Sharing out the kinetic energy in H₁₀⁹⁺ as a pentagonal prism

Nuclei 1–5 (charge 1) are at height z = 0.48, 1.02 from the z axis, at azimuths 0°, 72°, …, 288°; nuclei 6–10 (charge 1) are at height z = −0.48, 1.02 from the z axis, at azimuths 0°, 72°, …, 288°. They are held fixed. An electron in ℝ³, at distances r₁, …, r₁₀ from them, has H = −½Δ − 1/r₁ − … − 1/r₁₀ in atomic units. How well do fragments of fewer than 10 nuclei bound its ground energy E from below?

Bounds are rounded outwards (lower ones down, upper ones up), and distances before "or more" down. Gaps, and the percentages of them closed, come from the printed bounds.

The point group D₅h makes all 10 sites equivalent. The distances are
site | to 1–10
1 | 0.96, 1.20 (×2), 1.54 (×2), 1.94 (×2), 2.16 (×2)

If H is an average of Hamiltonians with charges on fewer sites, E is at least the average of their ground energies, since H's ground state is a trial state for each of these fragments. If each fragment's weight is shared among its images under D₅h, it's enough to match the total charge 10 on {1–10}. Single atoms do best with charge 10 each, which gives E ≥ −50. For more sites, a search with linear programs picks weights, and charges in steps of 0.5. Beyond pairs it skips some sets of sites, favouring the most spread out. Pairs are certified in spheroidal coordinates, larger fragments by Birman–Schwinger.

With nearest-neighbour pairs:
−½Δ − 5/r₁ − 5/r₆ (sites 0.96 apart) ≥ −18.41, weight 1
Its images average to H, so E ≥ −18.41.

With all pairs:
−½Δ − 5/r₁ − 5/r₈ (sites 2.16 apart) ≥ −14.82, weight 1
Its images average to H, so E ≥ −14.82.

With triples:
−½Δ − 3/r₁ − 3/r₃ − 3/r₉ (sites 1.94, 2.16, 1.54 apart) ≥ −8.32, weight 1/3
−½Δ − 3.5/r₁ − 3.5/r₃ − 3.5/r₉ ≥ −10.48, weight 2/3
The charges add up: (1/3)(9) + (2/3)(10.5) = 10 on {1–10}. So E ≥ −(1/3)(8.32) − (2/3)(10.48) ≥ −9.76.

With quadruples:
−½Δ − 2.5/r₁ − 2.5/r₃ − 2.5/r₇ − 2.5/r₉ (sites 1.94, 1.54, 2.16, 1.54, 1.54, 1.94 apart) ≥ −8.32, weight 1
Its images average to H, so E ≥ −8.32.

With quintuples:
−½Δ − 2/r₁ − 2/r₂ − 2/r₄ − 2/r₈ − 2/r₁₀ (sites 1.19 or more apart) ≥ −7.77, weight 1
Its images average to H, so E ≥ −7.77.

With sextuples:
−½Δ − 1/r₁ − 1.5/r₂ − 2/r₄ − 1.5/r₆ − 2/r₈ − 1.5/r₁₀ (sites 0.96 or more apart) ≥ −7.18, weight 5/6
−½Δ − 1.5/r₁ − 2/r₂ − 2.5/r₄ − 2/r₆ − 2.5/r₈ − 2/r₁₀ ≥ −9.97, weight 1/6
The charges add up: (5/6)(9.5) + (1/6)(12.5) = 10 on {1–10}. So E ≥ −(5/6)(7.18) − (1/6)(9.97) ≥ −7.65.

All 10 nuclei together, with 18 Sturmian shells each, give −7.4087 ≤ E ≤ −7.4073 in 4.0 s. Gaps are measured from −7.4073.
fragments | site sets tried | lower | gap/(−E) | previous gap closed | added time
atoms | 1 | −50 | 575% | – | –
nearest-neighbour pairs | 1 | −18.41 | 149% | 74% | 80 ms
all pairs | 5 | −14.82 | 100% | 33% | 0.3 s
triples | 4 | −9.76 | 32% | 68% | 11 s
quadruples | 4 | −8.32 | 12% | 61% | 16 s
quintuples | 4 | −7.77 | 4.9% | 60% | 16 s
sextuples | 4 | −7.65 | 3.3% | 33% | 21 s
About 10% of the last gap is slack in the fragments' own floors, judging by uncertified energies.

By weight, the chosen pairs are 2.16 apart, against 1.63 over all 45 pairs. Searching again without one pair and its equivalents takes −14.82 to −15.10 for {1,8}. The pair bound lets each fragment choose its own state, with these uncertified moments:
state | ⟨−½Δ⟩ | ⟨1/r⟩ at 1–10
{1,8}, charges 5, 5 | 12.5 | 2.73
all 10 | 1.2 | 0.858
On average they pay 12.5 of kinetic energy for 27.3 of attraction, where the real state pays 1.2 for 8.6.

The nuclei repel by at least 29.83, so the −18.41 from nearest-neighbour pairs, unlike the atoms' bound, puts this geometry above −0.5, the energy of hydrogen and 9 distant bare nuclei.